At which order in the interaction does each density-matrix bound fail? Benzocyclobutadiene (C₈H₆), (10e, 10o)

The model geometry is planar C2v, with these bond lengths in Å: C1–C2 1.34; C1–C8, C2–C3 1.51; C3–C4, C7–C8 1.35; C3–C8 1.42; C4–C5, C6–C7 1.42; C5–C6 1.37; C1–H1, C2–H2 1.07; C4–H3, C7–H6 1.08; C5–H4, C6–H5 1.08. Angles: C4–C3–C2 149°, H2–C2–C3 133°, H3–C4–C3 124°, H4–C5–C4 118°. H is the Coulomb Hamiltonian of 10 electrons in the 10 active orbitals of a ¹A₁ CASSCF/6-31G solution, with 22 inner orbitals (11 a₁, 2 b₁, 9 b₂) kept full. The orbitals listed are the canonical Hartree–Fock orbitals of this H. This finite model is defined by its integrals in double precision, and its lower bounds say nothing about the continuum.

Orbitals (C2v labels; main atomic weights):
1 (a₁): σ(C–C); C3/C8 2s 38%, C3/C8 2p 27%, C4/C7 2p 27%
2 (b₂): σ(C3–C4, C7–C8); C4/C7 2p 40%, C3/C8 2p 31%
3 (a₁): σ(C3–C8); C3/C8 2p 78%, C4/C7 2p 13%
4 (b₁): π(C–C); C3/C8 2p 69%, C4/C7 2p 27%
5 (a₂): π(C–C); C4/C7 2p 64%, C3/C8 2p 25%
6 (b₁): π*(C–C); C4/C7 2p 61%, C3/C8 2p 27%
7 (a₂): π*(C–C); C3/C8 2p 73%, C4/C7 2p 23%
8 (b₂): σ*(C3–C8); C3/C8 2p 49%, C3/C8 2s 44%
9 (a₁): σ*(C3–C4, C7–C8); C4/C7 2p 28%, C3/C8 2s 26%, C4/C7 2s 22%
10 (b₂): σ*(C–C); C3/C8 2p 43%, C4/C7 2p 25%, C4/C7 2s 20%

The determinant Φ with occupations |2222200000⟩ lies at −306.2138 hartree. E is H's lowest singlet eigenvalue, in millihartree (mEh) from there, and −E will be called the correlation energy. Now let F be Φ's Fock operator and H(λ) = F + λ(H − F), with integrals again in double precision. E(λ) is its lowest singlet eigenvalue minus ⟨Φ|H(λ)|Φ⟩. How do the lower bounds on E(λ)/λ² depend on λ?

Energy bounds are rounded outwards (lower ones down, upper ones up). The gaps and percentages that follow come from the printed numbers.

⟨H⟩ is linear in the one- and two-electron density matrices (the moments), so its minimum under conditions that every state obeys is a lower bound, here certified in interval arithmetic. The minimizing moments are called the optimum. With annihilators a, occupations n = a†a and their total N, ⟨B†B⟩ ≥ 0 for any linear combination B of monomials aa (D), a†a† (Q) or a†a (G). For aaa (T1) or a†aa (T2), the three-electron terms cancel in ⟨B†B + BB†⟩ ≥ 0. The moments are spin-invariant, and obey the sum rules ⟨X(N − 10)⟩ = ⟨XS_z⟩ = 0 for X = 1 or a†a.

The orbital energies are −900, −757, −594, −395, −345, 239, 323, 791, 849, 927 mEh. As λ → 0, E/λ² tends to the MP2 energy. In it, moving electrons i,j → a,b gives −c(x² + y² − xy)/Δ, with the repulsion integrals x = (i,a|j,b) and y = (i,b|j,a), the rise Δ in orbital energies, and c = 1, 2 or 4 orderings of the indices. The largest terms are:
4,5 → 6,7: (4,6|5,7) = 66 and (4,7|5,6) = 33, so −4×(66² + 33² − 66×33)/1302 = −10.0
3,4 → 7,8: (3,7|4,8) = 8 and (3,8|4,7) = 57, so −4×(8² + 57² − 8×57)/2103 = −5.4
5,5 → 6,6: (5,6|5,6) = 75, so −75²/1168 = −4.8
2,4 → 6,10: (2,6|4,10) = 9 and (2,10|4,6) = 54, so −4×(9² + 54² − 9×54)/2318 = −4.3
2,5 → 7,10: (2,7|5,10) = 8 and (2,10|5,7) = 53, so −4×(8² + 53² − 8×53)/2352 = −4.2
4,4 → 7,7: (4,7|4,7) = 77, so −77²/1436 = −4.1
4,4 → 6,6: (4,6|4,6) = 72, so −72²/1268 = −4.1
From unrounded integrals, all terms add up to −99.86 (uncertified).

Bounds on E/λ², from above by the numerically exact full-CI state Ψ, with each gap as a share of that correlation energy. Pauli caps each spin orbital at one electron, and – was not solved.
λ | weight of Φ | upper | D+Pauli | DQ | DG | DQG | DQG+T1 | DQG+T1+T2
1/32 | 0.99995 | −100.42 | −130520 (129874%) | −669 (566%) | −116.92 (16%) | −113.27 (13%) | −104.59 (4.2%) | –
1/16 | 0.99980 | −101.00 | −66153 (65398%) | −661 (554%) | −117.61 (16%) | −113.93 (13%) | −105.16 (4.1%) | –
1/8 | 0.9992 | −102.2023 | −33942 (33111%) | −647 (533%) | −119.03 (16%) | −115.30 (13%) | −106.33 (4.0%) | −102.2071 (0.0047%)
1/4 | 0.9966 | −104.7231 | −17791 (16889%) | −622 (494%) | −122.12 (17%) | −118.32 (13%) | −108.87 (4.0%) | −104.7457 (0.022%)
1/2 | 0.9845 | −110.4156 | −9612 (8605%) | −593 (437%) | −129.32 (17%) | −125.42 (14%) | −114.91 (4.1%) | −110.5346 (0.11%)
1 | 0.915 | −125.927 | −5375 (4168%) | −2451 (1846%) | −149.6 (19%) | −145.56 (16%) | −132.77 (5.4%) | −126.695 (0.61%)
2 | 0.150 | −220.47 | −3186 (1345%) | −2755 (1150%) | −253.7 (15%) | −245.2 (11%) | −233.04 (5.7%) | −223.91 (1.6%)
−1/2 | 0.9897 | −91.8391 | −15651 (16942%) | −932 (915%) | −107.75 (17%) | −104.92 (14%) | −96.85 (5.5%) | −91.9276 (0.096%)
−1 | 0.965 | −85.388 | −8980 (10417%) | −4816 (5540%) | −103.57 (21%) | −101.18 (18%) | −92.32 (8.1%) | −85.995 (0.71%)
seconds at λ = 1 | – | – | 0.2 | 0.2 | 0.3 | 0.3 | 1 | 10

If a gap in E goes as λᵖ, then doubling λ multiplies the gap in E/λ² by 2ᵖ⁻².
conditions | λ | p
D+Pauli | 1/32 to 1/16 | 2 + log₂(66052/130419.58) = 1.0
DQ | 1/32 to 1/16 | 2 + log₂(560/568.58) = 2.0
DG | 1/32 to 1/16 | 2 + log₂(16.61/16.50) = 2.0
DQG | 1/32 to 1/16 | 2 + log₂(12.93/12.85) = 2.0
DQG+T1 | 1/32 to 1/16 | 2 + log₂(4.16/4.17) = 2.0
DQG+T1+T2 | 1/8 to 1/4 | 2 + log₂(0.0226/0.0048) = 4.2
To judge by these couplings: D+Pauli fails already at first order; DQ, DG, DQG and DQG+T1 get the second-order (MP2) term wrong; DQG+T1+T2 has an error that falls much faster than λ².

An eigenvalue is the least value of a condition's mean square over B with coefficients of norm 1. These are uncertified, like the moments below (– if above −10⁻⁵).
λ | 1/8 | 1/4 | 1/2 | 1 | 2 | −1/2 | −1
G at the DQ optimum | −0.024 | −0.084 | −0.32 | −4.0 | −4.0 | −0.54 | −4.0
T1 at the DQG optimum | −0.00008 | −0.00039 | −0.0017 | −0.0094 | −0.074 | −0.0012 | −0.0043
T2 at the DQG optimum | −0.00015 | −0.00066 | −0.0029 | −0.013 | −0.12 | −0.0021 | −0.0089

At λ = 1/4, the DQ optimum violates G, for example on orbitals 6, 7 [π*(C–C)], 9 [σ*(C3–C4, C7–C8)] and 10 [σ*(C–C)]. Take B₁ = a†₇↑a₉↑ and B₂ = a†₆↑a₁₀↑.
rounded mean of | Ψ | DQ
B₁†B₁ = (1−n₇↑)n₉↑ = n₉↑ − n₇↑n₉↑ | 0.000 | 0.000
B₂†B₂ = (1−n₆↑)n₁₀↑ = n₁₀↑ − n₆↑n₁₀↑ | 0.000 | −0.001
B₁†B₂ = a†₉↑a₇↑a†₆↑a₁₀↑ = −a†₆↑a†₉↑a₁₀↑a₇↑ | 0.000 | 0.004
The last column's −0.001 for B₂ is already impossible, and the cross term makes it worse. For B = B₁ − B₂, ⟨B†B⟩ = 0.000 − 0.001 − 2×0.004 = −0.009, against 0.000 in Ψ.

At λ = 1/4, the DQG optimum violates T1, for example on orbitals 4, 5 [π(C–C)] and 6 [π*(C–C)]. Take B₁ = a₆↑a₄↓a₄↑ and B₂ = a₆↑a₅↓a₅↑ (braces are anticommutators).
rounded mean of | Ψ | DQG
{B₁†, B₁} = n₄↑n₄↓n₆↑ + (1−n₄↑)(1−n₄↓)(1−n₆↑) = 1 − n₄↑ − n₄↓ − n₆↑ + n₄↑n₄↓ + n₄↑n₆↑ + n₄↓n₆↑ | 0.00067 | 0.00038
{B₂†, B₂} = n₅↑n₅↓n₆↑ + (1−n₅↑)(1−n₅↓)(1−n₆↑) | 0.00054 | 0.00025
{B₁†, B₂} = [n₆↑ + (1−n₆↑)]a†₄↑a†₄↓a₅↓a₅↑ = a†₄↑a†₄↓a₅↓a₅↑ | 0.00044 | 0.00053
In the last column the cross term's size exceeds the Cauchy–Schwarz limit √(0.00038×0.00025) = 0.00031. For B = B₁ − B₂, ⟨B†B + BB†⟩ = 0.00038 + 0.00025 − 2×0.00053 = −0.00043, against 0.00033 in Ψ.

At λ = 2, the DQ optimum violates G, for example on orbitals 5 [π(C–C)] and 8 [σ*(C3–C8)]. For B = a†₅↑a₈↓, B†B = (1−n₅↑)n₈↓ = n₈↓ − n₅↑n₈↓ has the mean 0.054 in Ψ, but −1.449 in that optimum.

At λ = 2, the DQG optimum violates T1, for example on orbitals 4, 5 [π(C–C)] and 7 [π*(C–C)]. Take B₁ = a₇↓a₇↑a₅↑ and B₂ = a₅↑a₄↓a₄↑.
rounded mean of | Ψ | DQG
{B₁†, B₁} = n₅↑n₇↑n₇↓ + (1−n₅↑)(1−n₇↑)(1−n₇↓) = 1 − n₅↑ − n₇↑ − n₇↓ + n₅↑n₇↑ + n₅↑n₇↓ + n₇↑n₇↓ | 0.346 | 0.336
{B₂†, B₂} = n₄↑n₄↓n₅↑ + (1−n₄↑)(1−n₄↓)(1−n₅↑) | 0.330 | 0.039
{B₁†, B₂} = [n₅↑ + (1−n₅↑)]a†₇↑a†₇↓a₄↓a₄↑ = a†₇↑a†₇↓a₄↓a₄↑ | −0.327 | −0.155
In the last column the cross term's size exceeds the Cauchy–Schwarz limit √(0.336×0.039) = 0.114. For B = B₁ + 2B₂, ⟨B†B + BB†⟩ = 0.336 + 4×0.039 − 4×0.155 = −0.128, against 0.358 in Ψ.

At λ = −1, the DG optimum violates Q, for example on orbitals 4, 5 [π(C–C)] and 6, 7 [π*(C–C)]. Take B₁ = a†₆↑a†₆↓, B₂ = a†₇↑a†₇↓, B₃ = a†₅↑a†₅↓ and B₄ = a†₄↑a†₄↓.
rounded mean of | Ψ | DG
B₁†B₁ = (1−n₆↑)(1−n₆↓) = 1 − n₆↑ − n₆↓ + n₆↑n₆↓ | 0.9845 | 0.9827
B₂†B₂ = (1−n₇↑)(1−n₇↓) = 1 − n₇↑ − n₇↓ + n₇↑n₇↓ | 0.9822 | 0.9816
B₃†B₃ = (1−n₅↑)(1−n₅↓) = 1 − n₅↑ − n₅↓ + n₅↑n₅↓ | 0.0046 | 0.0101
B₄†B₄ = (1−n₄↑)(1−n₄↓) = 1 − n₄↑ − n₄↓ + n₄↑n₄↓ | 0.0046 | 0.0062
B₁†B₂ = a₆↓a₆↑a†₇↑a†₇↓ = a†₇↑a†₇↓a₆↓a₆↑ | 0.0044 | 0.0071
B₁†B₃ = a₆↓a₆↑a†₅↑a†₅↓ = a†₅↑a†₅↓a₆↓a₆↑ | 0.0464 | 0.0666
B₁†B₄ = a₆↓a₆↑a†₄↑a†₄↓ = a†₄↑a†₄↓a₆↓a₆↑ | 0.0503 | 0.0607
B₂†B₃ = a₇↓a₇↑a†₅↑a†₅↓ = a†₅↑a†₅↓a₇↓a₇↑ | 0.0470 | 0.0616
B₂†B₄ = a₇↓a₇↑a†₄↑a†₄↓ = a†₄↑a†₄↓a₇↓a₇↑ | 0.0425 | 0.0574
B₃†B₄ = a₅↓a₅↑a†₄↑a†₄↓ = a†₄↑a†₄↓a₅↓a₅↑ | 0.0044 | 0.0028
For B = B₁ + B₂ − 6B₃ − 8B₄, the last column gives ⟨B†B⟩ = 0.9827 + 0.9816 + 36×0.0101 + 64×0.0062 + 2×0.0071 − 12×0.0666 − 16×0.0607 − 12×0.0616 − 16×0.0574 + 96×0.0028 = −0.4203, against 0.2523 in Ψ.

The DQ gap is 98 times the DG gap with repulsion (λ = 1), and 260 times it with attraction (λ = −1).